Seven quantum particles joined as a network of 11 bonds: bounds from springs

Seven distinguishable particles of mass 1 move in the three-dimensional continuum at zero total momentum. They are bonded along 14, 15, 17, 24, 25, 26, 27, 34, 35, 46, 56, and H = Σpᵢ²/2mᵢ + Σ_bonds v(r), with ħ = 1. Bound the ground-state energy E for v = −1/r and v = r³.

Bounds are rounded outwards (lower ones down, upper ones up), and the constants in their formulas in the safe direction. Percentages come from the printed numbers.

If the kinetic energy is at least Σap², with each p conjugate to its bond, then E is at least the sum of the lowest levels e(a) of ap² + v. The naive split divides each particle's 1/2m equally among its bonds. Any springs kr²/2 on the bonds give a split that wastes nothing: if their ground state has ⟨r²⟩ = (3/2)D on a bond, then a = kD²/2 and p = Σₗ⟨rₗ·r⟩pₗ/⟨r²⟩ (optimized Hall–Post). In the tables D, a and e are rounded down in turn, and sums count each bond of a row. For k = 1 the normal modes' z = ω² solve (z − 4)(z⁵ − 18z⁴ + 122z³ − 388z² + 578z − 322) = 0, and are 1.49, 2.29, 3.16, 4, 4.71, 6.36, so Σω = ΣD ≈ 11.20.
bonds | naive a | D | a
14, 15 | 1/6 + 1/8 = 7/24 | 1.008490 | 0.508526
17 | 1/6 + 1/4 = 5/12 | 1.122983 | 0.630545
24, 25 | 1/8 + 1/8 = 1/4 | 0.932218 | 0.434515
26 | 1/8 + 1/6 = 7/24 | 0.965709 | 0.466296
27 | 1/8 + 1/4 = 3/8 | 1.100341 | 0.605375
34, 35 | 1/4 + 1/8 = 3/8 | 1.085375 | 0.589019
46, 56 | 1/8 + 1/6 = 7/24 | 0.979922 | 0.480123

For v = −1/r, scaling gives e(a) = −0.25/a. The best springs obey k ∝ 1/D^(3/2), solved by iteration (0.06 s) and rounded.
bond | naive e | e at k = 1 | tuned k | D | a | e
14 (×2) | −0.8572 | −0.4917 | 0.8 | 1.1364 | 0.5165 | −0.4841
17 | −0.6000 | −0.3965 | 0.57 | 1.4228 | 0.5769 | −0.4334
24 (×2) | −1.0000 | −0.5754 | 1 | 0.9771 | 0.4773 | −0.5238
26 | −0.8572 | −0.5362 | 0.98 | 0.9909 | 0.4811 | −0.5197
27 | −0.6667 | −0.4130 | 0.61 | 1.3594 | 0.5636 | −0.4436
34 (×2) | −0.6667 | −0.4245 | 0.65 | 1.3024 | 0.5512 | −0.4536
46 (×2) | −0.8572 | −0.5207 | 0.93 | 1.0266 | 0.4900 | −0.5103
Summing over bonds gives E ≥ −8.8861 (naive), −5.3703 (k = 1) and −5.3403 (tuned k). Parabolas α + 0.1 kr²/2 that touch v lie above it, so envelope theory gives Σα + (3/2)Σω ≤ −7.1098 + 14.9804 × √0.1, and E ≤ −2.3725. A Gaussian with variances sD has ⟨H⟩ ≤ 3.7451/s − 8.2391/√s, so E ≤ −4.5314 at s = 0.826. Write it as exp(−ρ²/4s). Any function of this hyperradius ρ sees at most −0.83225∇² − 33.475/ρ in 18 dimensions, the operator that reproduces those terms, so E ≤ −4.6589.
Thus −5.3403 ≤ E ≤ −4.6589. Relative to the best upper bound, the three splits fall short by 91%, 15% and 15%, and the envelope misses by 49%. Tuning the springs closes 4% of the gap left at k = 1.

For v = r³, scaling gives e(a) ≥ 3.45056 a^(3/5). The best springs obey k ∝ √D, solved by iteration (0.07 s) and rounded.
bond | naive e | e at k = 1 | tuned k | D | a | e
14 (×2) | 1.647 | 2.29973 | 0.96 | 1.028546 | 0.507795 | 2.29774
17 | 2.040 | 2.61649 | 1 | 1.129266 | 0.637620 | 2.63406
24 (×2) | 1.501 | 2.09263 | 0.92 | 0.961926 | 0.425638 | 2.06687
26 | 1.647 | 2.18316 | 0.94 | 0.996772 | 0.466970 | 2.18505
27 | 1.915 | 2.55331 | 0.99 | 1.111217 | 0.611227 | 2.56809
34 (×2) | 1.915 | 2.51169 | 0.99 | 1.096443 | 0.595082 | 2.52717
46 (×2) | 1.647 | 2.22178 | 0.94 | 1.009038 | 0.478534 | 2.21736
Summing over bonds gives E ≥ 19.022 (naive), 25.60462 (k = 1) and 25.60548 (tuned k). Parabolas α + 2.97 kr²/2 that touch v lie below it, so envelope theory gives Σα + (3/2)Σω ≥ −4.721 + 16.468 × √2.97, and E ≥ 23.659. A Gaussian with variances sD has ⟨H⟩ ≤ 4.1172/s + 74.447 s^(3/2), so E ≤ 25.692 at s = 0.267. Functions of its hyperradius see at most −0.91494∇² + 0.93646 ρ³ in 18 dimensions, so E ≤ 25.670.
Thus 25.60548 ≤ E ≤ 25.670. Relative to the best upper bound, the three splits fall short by 26%, 0.25% and 0.25%, and the envelope misses by 7.8%. Tuning the springs closes 1% of the gap left at k = 1.